Bottom of the lowest band, from local energies, in a base-centred monoclinic lattice with space group C2/c

A particle in the infinite continuum has H = −∇² + V, where

V = −4 C₁ + 4 C₂
C₁ = cos x cos y
C₂ = sin(x − z) sin y

The coordinates are the phases bᵢ·r of the conventional cell's reciprocal basis, so ∇² = ∂x² + 0.5∂x∂z + 0.75∂y² + 2∂z², with energies in units of ħ²b₁²/2m. Reciprocal vectors G = (h, j, l) have integer entries with h + j even, and |G|² = h² + 0.5hl + 0.75j² + 2l². Bound the least energy E₀, which is measured from V's mean.

Bounds are rounded outwards (lower ones down, upper ones up). Percentages come from the printed numbers.

Term by term V ≥ −(4×1 + 4×1) = −8, and subdividing the cell proves V ≥ v = −5.66. To improve on E₀ ≥ −5.66, write H = (∇ + ∇S)†·(∇ + ∇S) + ε, with S real and periodic. Here ε = V + ∇²S − |∇S|² is the local energy of exp(−S). The first term is nonnegative and annihilates exp(−S), so min ε ≤ E₀ ≤ max ε (Barta).

Build S from C₁ and C₂. Each symmetrized wave C below has −∇²C = tC, so its coefficient in ∇Cᵢ·∇Cⱼ is that in CᵢCⱼ times (tᵢ + tⱼ − t)/2.

wave | t | size at most
C₁ | 1.75 | 1
C₂ | 3.25 | 1
C₃ = cos 2y | 3 | 1
C₄ = cos 2x | 4 | 1
C₅ = sin 2y sin z | 5 | 1
C₆ = cos 2x cos 2y | 7 | 1
C₇ = sin(2x − z) sin 2y | 8 | 1
C₈ = cos(2x − 2z) | 10 | 1
C₉ = cos(2x − 2z) cos 2y | 13 | 1

C₁² = 1/4 + (1/4) C₃ + (1/4) C₄ + (1/4) C₆, so |∇C₁|² = 7/16 + (1/16) C₃ − (1/16) C₄ − (7/16) C₆
C₁C₂ = −(1/4) C₅ + (1/4) C₇, so ∇C₁·∇C₂ = −(3/8) C₇
C₂² = 1/4 − (1/4) C₃ − (1/4) C₈ + (1/4) C₉, so |∇C₂|² = 13/16 − (7/16) C₃ + (7/16) C₈ − (13/16) C₉

For S = s₁C₁ + s₂C₂, ε has mean −0.4375 s₁² − 0.8125 s₂², and its terms include C₁ times −4 − 1.75 s₁ and C₂ times 4 − 3.25 s₂.

The coefficients −16/7 and 16/13 would make ∇²S cancel V. Tuned for a term-by-term estimate, S = −0.77 C₁ + 0.53 C₂ gives
ε = −0.487625 − 2.6525 C₁ + 2.2775 C₂ + 0.0858375 C₃ + 0.03705625 C₄ + 0.25939375 C₆ − 0.306075 C₇ − 0.12289375 C₈ + 0.22823125 C₉.
The waves add up to at most 5.970 in size, so E₀ ≥ −6.46, which is no better than v.

Tuned for the true minimum, S = −0.99 C₁ + 0.71 C₂ gives
ε = −0.838375 − 2.2675 C₁ + 1.6925 C₂ + 0.1592875 C₃ + 0.06125625 C₄ + 0.42879375 C₆ − 0.527175 C₇ − 0.22054375 C₈ + 0.40958125 C₉.
Subdivision proves −2.98 ≤ ε ≤ 2.9 everywhere.

Since min ε is concave in S, it can be maximized numerically, and then proved by subdivision. The listed waves join S in order of their terms' sizes in the last ε above. The shortfall is measured from the upper end of −2.2152 ≤ E₀ ≤ −2.2151, which Ritz's method and a Schur complement give in 576 fully symmetric functions (the ground state is positive, so it has that symmetry).

waves in S | rounded coefficients of C₁, C₂ | E₀ ≥ | relative shortfall | time
C₁ and C₂ | −0.98, 0.71 | −2.977 | 34% | 59 ms
+ C₆, C₇ | −1.3, 0.74 | −2.826 | 28% | 0.2 s
+ C₃, C₈, C₉ | −1.4, 0.88 | −2.499 | 13% | 1.4 s
+ C₄, C₅ | −1.4, 0.86 | −2.444 | 10% | 2.5 s
+ 9 more from the previous row's ε | −1.5, 0.94 | −2.315 | 4.5% | 0.6 s
+ 18 more from the previous row's ε | −1.6, 0.98 | −2.254 | 1.8% | 1.3 s

Add one wave to C₁ and C₂ and optimize again, for six of the seven others. C₃ with a rounded coefficient of 0.053 gives E₀ ≥ −2.832 (removing 19% of the shortfall), C₄ with −0.024 gives −2.946 (4.1%), C₆ with 0.043 gives −2.899 (10%), C₈ with −0.023 gives −2.822 (20%) and C₉ with 0.022 gives −2.887 (12%). C₇ removes little or nothing.

Second-order perturbation theory gives −4²×(1/4)/1.75 − 4²×(1/4)/3.25 ≈ −3.516, which is provably too low, by about 59% of |E₀|.